Bounds on the magnetization curve of the mixed-spin (1, 1/2) Heisenberg antiferromagnet on a bond-depleted triangular lattice, J = (1/2, 1, 1, 1/2)

Spins 1 (A and C sites) and 1/2 (B sites) sit on an infinite triangular lattice with 1/5 of its bonds removed. Its 2D cell has five sites (A1, A2, B, C1, C2), and A1(1,0) is A1 shifted by (1,0) cells. Each cell's twelve bonds form four symmetry classes:
class 1, J₁ = 1/2: A1–A1(1,0), A2–A2(1,0) (making chains)
class 2, J₂ = 1: B–C1, B–C1(−1,0), B–C2, B–C2(−1,0) (making one-dimensional strands)
class 3, J₃ = 1: A1–C2(0,−1), A1–C2(−1,−1), A2–C1, A2–C1(−1,0) (making chains)
class 4, J₄ = 1/2: A1–A2, A1–A2(−1,0) (making chains)
H = Σ J Sᵢ·Sⱼ − h Σ Sᶻᵢ counts each bond once, with ħ = 1. Bound the ground-state energy per site e at every h ≥ 0, and the field h* at which all spins become polarized.

Decimal bounds and ranges are rounded outwards (lower ends down, upper ends up). Gaps come from the rounded bounds.

Let c₁, c₂, c₃, c₄ be the mean of ⟨S·S⟩ over each class, and m that of ⟨Sᶻ⟩, which by site letter is m = (2/5)m(A) + (1/5)m(B) + (2/5)m(C). Then e = (1/5)c₁ + (4/5)c₂ + (4/5)c₃ + (1/5)c₄ − hm. A piece with total spin T has Tᶻ ≤ T, so any rising line under its levels, plotted against T, is an operator inequality in Tᶻ. Averaged over the piece's symmetry copies, it holds for these means in any state. S₁, S₂, … are a piece's spins as listed, and a sum of spins shares its letter with its quantum number.

The bond A1–A1(1,0) has levels −2, −1, 1 at T = 0, 1, 2, so c₁ ≥ max[−2, 2m(A) − 2, 4m(A) − 3].
The bond B–C1 has levels −1, 1/2 at T = 1/2, 3/2, so c₂ ≥ max[−1, (3/2)m(B) + (3/2)m(C) − 7/4].
The bond A1–C2(0,−1) likewise gives c₃ ≥ max[−2, m(A) + m(C) − 2, 2m(A) + 2m(C) − 3].
The bond A1–A2 likewise gives c₄ ≥ max[−2, 2m(A) − 2, 4m(A) − 3].
(a) On the triangle {A1, A1(1,0), C2(0,−1)}, T = S₁+S₂+S₃ gives S₁·S₂ + S₁·S₃ + S₂·S₃ = (1/2)T(T+1) − 3. Its lowest level for each T is −3, −2, 0, 3 at T = 0, 1, 2, 3, and Tᶻ averages to 2m(A) + m(C). So
  c₁ + 2c₃ ≥ max[−3, 2m(A) + m(C) − 3, 4m(A) + 2m(C) − 4, 6m(A) + 3m(C) − 6].
(b) On the square {B(0,−1), A1, C2(0,−1), C2(−1,−1)} (opposite corners first), K = S₁+S₂, L = S₃+S₄ and T = K+L give K·L = (1/2)T(T+1) − (1/2)L(L+1) − (1/2)K(K+1). Its lowest level for each T is −9/2, −3, −1/2, 3 at T = 1/2, 3/2, 5/2, 7/2, and Tᶻ averages to m(A) + m(B) + 2m(C). So
  2c₂ + 2c₃ ≥ max[−9/2, (3/2)m(A) + (3/2)m(B) + 3m(C) − 21/4, (5/2)m(A) + (5/2)m(B) + 5m(C) − 27/4, (7/2)m(A) + (7/2)m(B) + 7m(C) − 37/4].
(c) The triangle {A1, A2, A2(−1,0)} has the levels of (a), and Tᶻ averages to 3m(A). So
  c₁ + 2c₄ ≥ max[−3, 3m(A) − 3, 6m(A) − 4, 9m(A) − 6].
(d) On the 5-site piece {C1, B, B(1,0), A2, A2(1,0)}, K = S₄+S₅, L = S₂+S₃+K and T = S₁+L give 2S₁·L + S₄·S₅ = T(T+1) − L(L+1) + (1/2)K(K+1) − 4. Its lowest level for each T is −6, −7, −7, −1, 7 at T = 0, 1, 2, 3, 4, and Tᶻ averages to 2m(A) + 2m(B) + m(C). So
  c₁ + 4c₂ + 4c₃ ≥ max[−7, 12m(A) + 12m(B) + 6m(C) − 19, 16m(A) + 16m(B) + 8m(C) − 25].

Minimizing e under these, with c₁ ≤ 1, c₂ ≤ 1/2, c₃ ≤ 1, c₄ ≤ 1, |m(A)| ≤ 1, |m(B)| ≤ 1/2 and |m(C)| ≤ 1, gives a broken line:
h | optimal c₁, c₂, c₃, c₄ | optimal m(A), m(B), m(C) | e ≥
0 to 3/2 | 1, −1/6, −11/6, −2 | 0, 1/2, 1/6 | −9/5 − (1/6)h
3/2 to 13/4 | −3/7, −1, −9/14, −11/14 | 1/3, 1/42, 10/21 | −109/70 − (23/70)h
13/4 to 4 | −1/3, −1, −1/2, −5/6 | 1/3, −1/6, 2/3 | −43/30 − (11/30)h
4 to 19/4 | 1/3, −1, −1/2, −1/6 | 2/3, 1/6, 1/3 | −7/6 − (13/30)h
19/4 to 21/4 | 1/6, −1, −1/12, −1/12 | 2/3, −1/6, 2/3 | −17/20 − (1/2)h
21/4 to 6 | 1/2, 0, −1/4, −1/4 | 2/3, 1/2, 2/3 | −3/20 − (19/30)h
6 to 33/5 | 3/4, −1/4, 0, 0 | 3/4, 1/4, 3/4 | −1/20 − (13/20)h
above 33/5 | 1, 1/2, 1, 1 | 1, 1/2, 1 | 8/5 − (9/10)h
As e is concave in h, and its slope is at least −9/10, only the corners need proof, each by a positive combination of the inequalities. For example:
  h = 0: e = (1/10)(−c₁) + (1/10)(c₁ + 2c₄) + (1/5)(c₁ + 4c₂ + 4c₃) ≥ −1/10 − 3/10 − 7/5 = −9/5
  h = 19/4: e = (1/15)c₂ + (1/15)(2c₂ − 3m(B) − 3m(C)) + (1/10)(c₁ + 2c₃ − 4m(A) − 2m(C)) + (3/20)(4c₂ + 4c₃ − 5m(A) − 5m(B) − 10m(C)) + (1/20)(c₁ + 2c₄ − 6m(A)) + (1/20)(c₁ + 2c₄ − 9m(A)) ≥ −1/15 − 7/30 − 2/5 − 81/40 − 1/5 − 3/10 = −129/40
  h = 33/5: e = (4/25)(2c₂ − 3m(B) − 3m(C)) + (3/25)(c₄ − 4m(A)) + (4/25)(c₁ + 2c₃ − 6m(A) − 3m(C)) + (3/25)(4c₂ + 4c₃ − 7m(A) − 7m(B) − 14m(C)) + (1/25)(c₁ + 2c₄ − 9m(A)) ≥ −14/25 − 9/25 − 24/25 − 111/50 − 6/25 = −217/50

Trial states give upper bounds. In the cone state the spins have azimuth 0° at A1, 180° at A2, 180° at B, 0° at C1, 0° at C2, advancing by 0° and 180° per cell along the axes, and one polar angle θ. So e ≤ −(6/5) sin²θ + (8/5) cos²θ − (9/10)h cos θ, which is least at cos θ = (9/56)h, up to 1.
State 1 has all spins up: c₁ = 1, c₂ = 1/2, c₃ = 1, c₄ = 1 and m = 9/10, so e ≤ 8/5 − (9/10)h.

The pieces are added one at a time below. Gaps are relative to 1.200, the size of the trial energy at h = 0. The last column is what the inequalities allow once e is at most the trial energy, before that is rounded.
h | e ≥ from bonds | with (a) | with (b) | with (c) | with (d) | e ≤ | gap | m over its saturated value
0 | −3.200 | −2.600 | −2.300 | −2.150 | −1.800 | −1.200 (cone) | 50% | ≤ 0.48
1 | −3.300 | −2.700 | −2.400 | −2.250 | −1.967 | −1.272 (cone) | 58% | ≤ 0.58
2 | −3.400 | −2.800 | −2.500 | −2.350 | −2.215 | −1.489 (cone) | 61% | ≤ 0.68
3 | −3.500 | −2.900 | −2.700 | −2.550 | −2.543 | −1.850 (cone) | 58% | 0.01 to 0.77
4 | −3.600 | −3.200 | −3.000 | −2.900 | −2.900 | −2.357 (cone) | 45% | 0.15 to 0.85
5 | −4.000 | −3.600 | −3.450 | −3.350 | −3.350 | −3.008 (cone) | 29% | 0.30 to 0.93
6 | −4.400 | −4.000 | −4.000 | −3.950 | −3.950 | −3.803 (cone) | 12% | 0.51 to 1.00

Above h = 33/5 the lower bound equals the polarized state's energy, so h* ≤ 33/5. The cone is lower than that state up to h = 56/9. Small tilts εu, with u = −4, 4, 8, −5, −5 on A1, A2, B, C1, C2 and reversed with each step along the second axis, do better. As Σ(uᵢ − uⱼ)² is 0, 676, 324 and 128 by class, they change a cell's energy by ε²/2 times hΣSᵢuᵢ² − ΣJSᵢSⱼ(uᵢ − uⱼ)² = 114h − 726, which is negative for h < 121/19. So 6.368 ≤ h* ≤ 6.600.